Rydberg blockade on a king's graph with vacancies (18 atoms), at detuning Δ = 0.5

18 atoms sit on a square grid of spacing 1 (dots are empty):
  .  .  .  1  2
  3  4  .  5  6
  .  7  8  .  9
 10 11 12  . 13
 14 15 16 17 18
A radius of 1.6 blockades 36 pairs. No such pair may be doubly excited. In units of half the Rabi frequency, H = −Σ σˣᵢ − Δk on the allowed configurations, where k counts excited atoms and Δ = 0.5. Bound the lowest energy E₀.

Bounds, including those on Hψ/ψ, ⟨k⟩ and the cliques' levels, are rounded outwards (lower ones down, upper ones up). Widths come from the printed bounds.

Keeping the blockade only inside the cliques {1,2,5,6}, {3,4,7}, {8}, {9}, {10,14}, {11,12,15,16}, {13,17,18} enlarges the space, which can only lower the energy. Each clique is then a superatom whose drive grows as √size, with lowest level −(0.5 + √(0.25 + 4×4))/2 > −2.266, −(0.5 + √(0.25 + 4×3))/2 = −2, −(0.5 + √(0.25 + 4×2))/2 > −1.687 and −(0.5 + √(0.25 + 4×1))/2 > −1.281, so E₀ ≥ −2×2.266 − 2×2 − 1.687 − 2×1.281 = −12.781.

Off-diagonal elements are ≤ 0, so E₀ ≥ min Hψ/ψ for any ψ > 0 (Barta). The N(k) configurations with k excitations leave at most F(k) atoms free to be excited. Take ψ = 0.73ᵏ. Then Hψ/ψ (last column) is lowest for an excited set that leaves the most free:
k | N | such a set | its free atoms | F | −k/0.73 − 0.5k − 0.73F ≥
0 | 1 | {} | {1…18} | 18 | −13.14
1 | 18 | {3} | {1,2,5,6,8…18} | 15 | −12.82
2 | 117 | {1,9} | {3,4,7,8,10,11,12,14…18} | 12 | −12.5
3 | 343 | {1,9,18} | {3,4,7,8,10,11,12,14,15,16} | 10 | −12.91
4 | 460 | {1,3,9,18} | {8,10,11,12,14,15,16} | 7 | −12.59
5 | 253 | {1,3,8,9,18} | {10,14,15,16} | 4 | −12.27
6 | 54 | {1,3,8,9,16,18} | {10,14} | 2 | −12.68
7 | 4 | {1,3,8,9,10,16,18} | {} | 0 | −13.09
So this ψ gives E₀ ≥ −13.14. From above, ψ = 0.65ᵏ weights the rows by N×0.4225ᵏ ≈ 1, 7.61, 20.9, 25.9, 14.7, 3.41, 0.307, 0.00961. The unrounded weights give ⟨k⟩ ≥ 2.7739, so E₀ ≤ −(0.5 + 2/0.65)⟨k⟩ ≤ −9.92.

Now let ψ be any function of k. Barta gives E₀ ≥ −12.61 if every ratio r(k) = ψ(k+1)/ψ(k) has F(k)r(k) ≤ 12.61 − 0.5k − k/r(k−1). Rounding each down:
  r(0) = 12.61/18 → 0.7005
  r(1) = (12.61 − 0.5 − 1/0.7005)/15 → 0.7121
  r(2) = (12.61 − 1 − 2/0.7121)/12 → 0.7334
  r(3) = (12.61 − 1.5 − 3/0.7334)/10 → 0.7019
  r(4) = (12.61 − 2 − 4/0.7019)/7 → 0.7015
  r(5) = (12.61 − 2.5 − 5/0.7015)/4 → 0.7456
  r(6) = (12.61 − 3 − 6/0.7456)/2 → 0.7813
and finally 12.61 − 3.5 − 7/0.7813 ≈ 0.15 ≥ 0. This is a tridiagonal eigenproblem with squared off-diagonals (k+1)F(k) = 18, 30, 36, 40, 35, 24, 14. Rayleigh's upper bound replaces F(k) by its mean (k+1)N(k+1)/N(k), giving 18, 2²×117/18 ≈ 26.0, 3²×343/117 ≈ 26.4, 4²×460/343 ≈ 21.5, 5²×253/460 ≈ 13.8, 6²×54/253 ≈ 7.68, 7²×4/54 ≈ 3.63.

Barta's and Rayleigh's bounds, each optimized separately, with parameters counted after symmetry and widths relative to the 6.9621 that driving provably gains below −3.5:
  ψ(k), from the two tridiagonal eigenvalues (7 parameters): [−12.6076, −9.9620], 38%
  a factor per excited atom (17 parameters, 0.1 s): [−11.6874, −10.4255], 18%
  × a function of k (23 parameters, 0.1 s): [−11.3121, −10.4348], 13%
  × a factor per free atom (36 parameters, 0.4 s): [−10.6095, −10.4600], 2.1%
  × pair factors at distance 2 in the blockade graph (66 parameters, 1 s): [−10.5431, −10.4610], 1.2%
  eigenvector (all 1250 configurations): [−10.4622, −10.4621]

Eigenvectors also give E₀ ≥ −9.6573 at Δ = 0.25 and −11.3813 at 0.75. By concavity in Δ, the ground state's ⟨k⟩ lies between 4(10.4621 − 9.6573) = 3.2192 and 4(11.3813 − 10.4621) = 3.6768.